Two atoms in a one-dimensional trap with a point barrier

Atoms A and B of masses 1 and 3 move on a continuous line, each in a harmonic trap with ħ = ω = 1, at whose centre sits a fixed point barrier C. Pairs repel by gδ(x − x′), with g(AB) = 2, g(AC) = 3 and g(BC) = 3. E is the lowest level of odd parity.

Bounds are rounded outwards (lower ones down, upper ones up). Gaps come from the printed numbers.

In mass-scaled coordinates this is a plane oscillator, where a pair of reduced mass μ makes a δ line of strength γ = g√μ: 2√(3/4) = 1.7321 for AB, 3√1 = 3.0000 for AC and 3√3 = 5.1962 for BC. Each ordering fills a wedge of angle φ, with cos²φ = (3/4) × 1/1² = 3/4 (30.00°) for BAC, cos²φ = (3/4) × 3/3² = 1/4 (60.00°) for ABC and φ = 90° for ACB. Free levels are 2, 2, 4, 4, 4, 4, 6, 6, …, and hard cores on all three pairs give 1 + 180°/90.00° in ACB, so 2 ≤ E ≤ 3.

In the free states with (1, 0) and (0, 1) quanta along and across AB, √π V = 1.7321 × [[1, 0], [0, 0]] + 3.0000 × [[3/4, 0.4330], [0.4330, 1/4]] + 5.1962 × [[1/4, −0.4330], [−0.4330, 3/4]] ≈ [[5.281, −0.951], [−0.951, 4.647]], with eigenvalues 3.962 and 5.966, so first order estimates 2 + 3.962/√π = 4.235, beyond even the hard-core value.

Weinstein weakens each line by letting it act on only n Hermite modes. With G their free resolvent, each negative eigenvalue of 1/γ + G(ε) is a level lifted above ε. Take ε = 2.75 and the mode x exp(−x²/2), which leaves 1.25 for the motion across. On one line G = Γ(−0.375)/2Γ(0.125) = −0.2539. Between lines whose directions differ by θ, √π G = Σⱼ C(2j, j) 4⁻ʲ cos²ʲ⁻¹θ (cos²θ − 2j sin²θ)/(2j + 2 − ε):
AB and AC, θ = 30.00°: √(3/4) × [−1/0.75 + (1/8)/1.25 − (9/128)/3.25 − (135/1024)/5.25 − 0.144/7.25 + …], so the whole series gives G = −0.6613
AB and BC, θ = 60.00°: √(1/4) × [−1/0.75 − (5/8)/1.25 − (33/128)/3.25 − (85/1024)/5.25 − 0.0246/7.25 + …], so G = −0.5452
AC and BC, θ = 180° − 90.00°: G = 0 at a right angle.
On AB, AC and BC, 1/γ + G = [[0.5774 − 0.2539, −0.6613, −0.5452], [−0.6613, 0.3333 − 0.2539, 0], [−0.5452, 0, 0.1925 − 0.2539]], with eigenvalues −0.701, −0.0023 and 1.05. Of two free levels under 2.75, none can stay, so E ≥ 2.75. At 2.8, [[0.382, −0.619, −0.528], [−0.619, 0.138, 0], [−0.528, 0, −0.003]] lifts one of two, too few.

Rayleigh–Ritz with polynomials in each wedge's polar coordinates gives upper bounds. Gaps are relative to the shift from 2, about 0.752.
n | trial functions | lower | upper | gap | time
1 | 6 | 2.75 | 2.98 | 31% | 0.12 s
2 | 18 | 2.7521 | 2.7581 | 0.80% | 0.13 s
4 | 60 | 2.752169 | 2.752195 | 0.0035% | 0.15 s
8 | 126 | 2.7521836 | 2.7521878 | 0.00056% | 0.24 s
16 | 270 | 2.75218674 | 2.75218760 | 0.00011% | 0.55 s
So 2.75218674 ≤ E ≤ 2.75218760. Eight modes give 2.688 without AB (whose trial ⟨V⟩ is 0.003), 2.300 without AC (whose trial ⟨V⟩ is 0.113) and 2.088 without BC (whose trial ⟨V⟩ is 0.086).

The same methods enclose the other low levels of this symmetry.
level | free | bounds (lower at n = 8) | all cores hard
second | 2 | [3.373609, 3.373675] | 1 + 180°/60.00° ≈ 4.000 in ABC
third | 4 | [4.632153, 4.632160] | 3 + 180°/90.00° ≈ 5.000 in ACB
fourth | 4 | [4.709132, 4.709144] | 1 + 360°/90.00° ≈ 5.000 in ACB
fifth | 4 | [5.21300, 5.21314] | 3 + 180°/60.00° ≈ 6.000 in ABC
sixth | 4 | [5.36876, 5.36891] | 1 + 180°/30.00° ≈ 7.000 in BAC

Scaling all couplings:
g(AB), g(AC), g(BC) | lower at n = 16 | upper
0.2, 0.3, 0.3 | 2.1943220 | 2.1943221
1, 1.5, 1.5 | 2.5859620 | 2.5859624
4, 6, 6 | 2.8642837 | 2.8642850
20, 30, 30 | 2.9708603 | 2.9708611